A moment bootstrap for the Kondo–Hubbard model on the chain at n = 1/2

Spin-½ electrons move on an infinite one-dimensional lattice. Each site i also has a localized spin ½, labelled i′. The bonds are j–(j+1). Each site has two bonds.

  H = −Σ_bonds t T_ij + Σ_sites [U d_i + J_K S_i·S_i′],

with T_ij = Σ_σ (c†_iσ c_jσ + h.c.), n_i = n_i↑ + n_i↓, d_i = n_i↑ n_i↓ and S_i the spin at i. Here t = 1, U = 2 and J_K = −2. There are n = 1/2 electrons per site, and e is the ground-state energy per site. Which families of operators raise the lower bound on e most?

Bounds on e are rounded outwards (lower ones down, upper ones up), and a tiny safety margin can shift even round values. Gaps and percentages come from the rounded bounds.

For any operators O_a, the matrix ⟨O_a† O_b⟩ is positive semidefinite. The expectation values (moments) of a ground state averaged over the symmetries of H obey this. So the least energy of all symmetric moments that do, and that have the given density, is a lower bound, which a sum of squares certifies. The equation of motion
  [c_1↑, H] = −[c_0↑ + c_2↑] + 2 n_1↓ c_1↑ − (S_1′·σ c_1)↑
suggests which O to try, with σ the Pauli matrices.

Positive density matrices on single bonds, kept throughout, give e ≥ −1.25001. At that optimum the amplitudes g = ⟨c†_i↑ c_j↑⟩ around the unprimed orbital of a site have Σg² = 2 × 0.250² ≈ 0.125, within Pauli's limit ⟨n↑⟩(1 − ⟨n↑⟩) = 0.250 × 0.750 ≈ 0.188. Operators are taken from windows: those of radius 0 to 5, counted in bonds, around the site 0 hold 1, 3, 5, 7, 9 and 11 sites. Taking as O every c_i and c†_i in the largest window gives −1.16069. That optimum has Σg² = 2 × 0.228² ≈ 0.104. The orbital is empty, spin up, spin down or doubly occupied with probabilities 0.500, 0.250, 0.250 and 0, for which Cauchy–Schwarz allows 0.250(√0.500 + √0)² ≈ 0.125. Adding b_iσ = (2n_i,−σ − 1)c_iσ and S_i′ c_i gives −1.04458. With windows of radius 0, 1, 2, 3 and 5 this bound is −1.25001, −1.17111, −1.06100, −1.04946 and −1.04458.

Upper bounds come from trial states. Uncorrelated sites, filled at random so as to minimize just the on-site terms, have energy −0.25. A Fermi sea among frozen local spins (hardly any net spin) gives e ≤ −0.92134. Matrix-product states of bond dimension 16, 40 and 100 give e ≤ −0.95364, −0.95553 and −0.95604. A gap is the distance from a lower bound to −0.95604, relative to the energy −0.25 + 0.95604 = 0.70604 gained over the uncorrelated sites.

Each round now tries every remaining family and keeps the best. One-site operators fill the window of radius 4, and the others that of radius 3, which has 6 bonds. Here a pair i, j is a bond; a triple i, j, k is any three connected sites; l is two bonds from i; ñ_i = n_i − 1. Adjoints and all spin components are included, and an index may be primed. A ground state also has ⟨[H, O]⟩ = 0, which is tried for number-conserving O of low degree whose equation needs no new moments. Each entry is the rise of the rounded lower bound, in percent of the distance 0.08854 from −1.04458 to the upper bound, and 0 stands for anything under 0.05.
family | new moments at first | round 1 | round 2 | round 3 | round 4 | round 5 | round 6
{n_i, n_i², S_i S_i′, S_i, c†_i c_j} | 132 | 2.3 | 0 | 0.2 | 0.1 | 0.1 | 0.1
{c_i c_i, c_i c_j} | 23 | 0 | 0 | 0 | 0 | 0 | 0
ñ_i c_j | 58 | 10.9 | 2.4 | 1.3 | 0.4 | 0.5 | kept
S_i c_j | 206 | 50.5 | kept | kept | kept | kept | kept
c†_i c_j c_j | 58 | 1.2 | 2.3 | 1.2 | 0.5 | kept | kept
S_i S_j | 133 | 0 | 0.1 | 0 | 0 | 0 | 0
S_i b_j | 206 | 23.3 | 6.5 | 5.5 | kept | kept | kept
ñ_i b_j | 58 | 9.0 | 1.1 | 1.0 | 0.2 | 0.4 | 0.3
c_i c_j c_k | 25 | 0 | 0 | 0 | 0 | 0 | 0
S_i c_l | 186 | 6.4 | 7.3 | kept | kept | kept | kept
⟨[H, O]⟩ = 0 | 0 | no equations | 0.8 | 0.4 | 0.1 | 0.1 | 0.3
Most of what S_i b_j offered in round 1 is also supplied by S_i c_j. Most of what ñ_i c_j offered in round 1 is also supplied by S_i c_j.

In the ladder each row adds to those above it. The last columns are some uncertified means at one optimum. Sums and limits use their unrounded values.
added | moments | largest matrix | seconds for this solve alone | lower bound | gap | S_i·S_i′ | d_i | T_ij | Σg² | its Cauchy–Schwarz limit
bonds only | 36 | 10 | <0.1 | −1.25001 | 42% | 0.125 | 0.000 | 1.000 | 0.125 | 0.125
c_i | 45 | 11 | <0.1 | −1.16069 | 29% | 0.125 | 0.000 | 0.911 | 0.104 | 0.125
{b_i, S_i′ c_i} | 99 | 33 | <0.1 | −1.04458 | 13% | 0.118 | 0.006 | 0.820 | 0.084 | 0.151
S_i c_j | 305 | 57 | 0.3 | −0.99990 | 6.2% | 0.110 | 0.014 | 0.807 | 0.081 | 0.164
S_i c_l | 591 | 77 | 0.8 | −0.99345 | 5.3% | 0.108 | 0.014 | 0.805 | 0.081 | 0.165
S_i b_j | 1047 | 101 | 3 | −0.98854 | 4.6% | 0.106 | 0.016 | 0.809 | 0.082 | 0.167
c†_i c_j c_j | 1201 | 113 | 3 | −0.98810 | 4.5% | 0.106 | 0.017 | 0.808 | 0.082 | 0.168
ñ_i c_j | 1373 | 125 | 4 | −0.98770 | 4.5% | 0.107 | 0.017 | 0.808 | 0.082 | 0.168
⟨[H, O]⟩ = 0 | 1373 | 125 | 5 | −0.98743 | 4.4% | 0.107 | 0.017 | 0.809 | 0.082 | 0.168
all the others at once | 1954 | 137 | 5 | −0.98637 | 4.3% | 0.106 | 0.018 | 0.809 | 0.082 | 0.169

From the bound −0.98743 after round 6, leaving out {b_i, S_i′ c_i} costs 0.04445; S_i c_j costs 0.02534; c_i costs 0.02469; S_i c_l costs 0.00533; S_i b_j costs 0.00359; c†_i c_j c_j costs 0.00068; ñ_i c_j costs 0.00055; ⟨[H, O]⟩ = 0 costs 0.00027.

The gap 0.03033 of the best bound splits among the terms of H by the difference of their uncertified means:
term | coefficient per site | mean in the bound | in the best trial state | part of the gap
S_i·S_i′ | −2 | 0.1063 | 0.0998 | 0.013
d_i | 2 | 0.0177 | 0.0207 | 0.006
T_ij | −1 | 0.8092 | 0.7979 | 0.011

Result: −0.98637 ≤ e ≤ −0.95604, a gap of 4.3%. The best mean-field energy found, −0.92134, is too high by 0.03470 to 0.06503.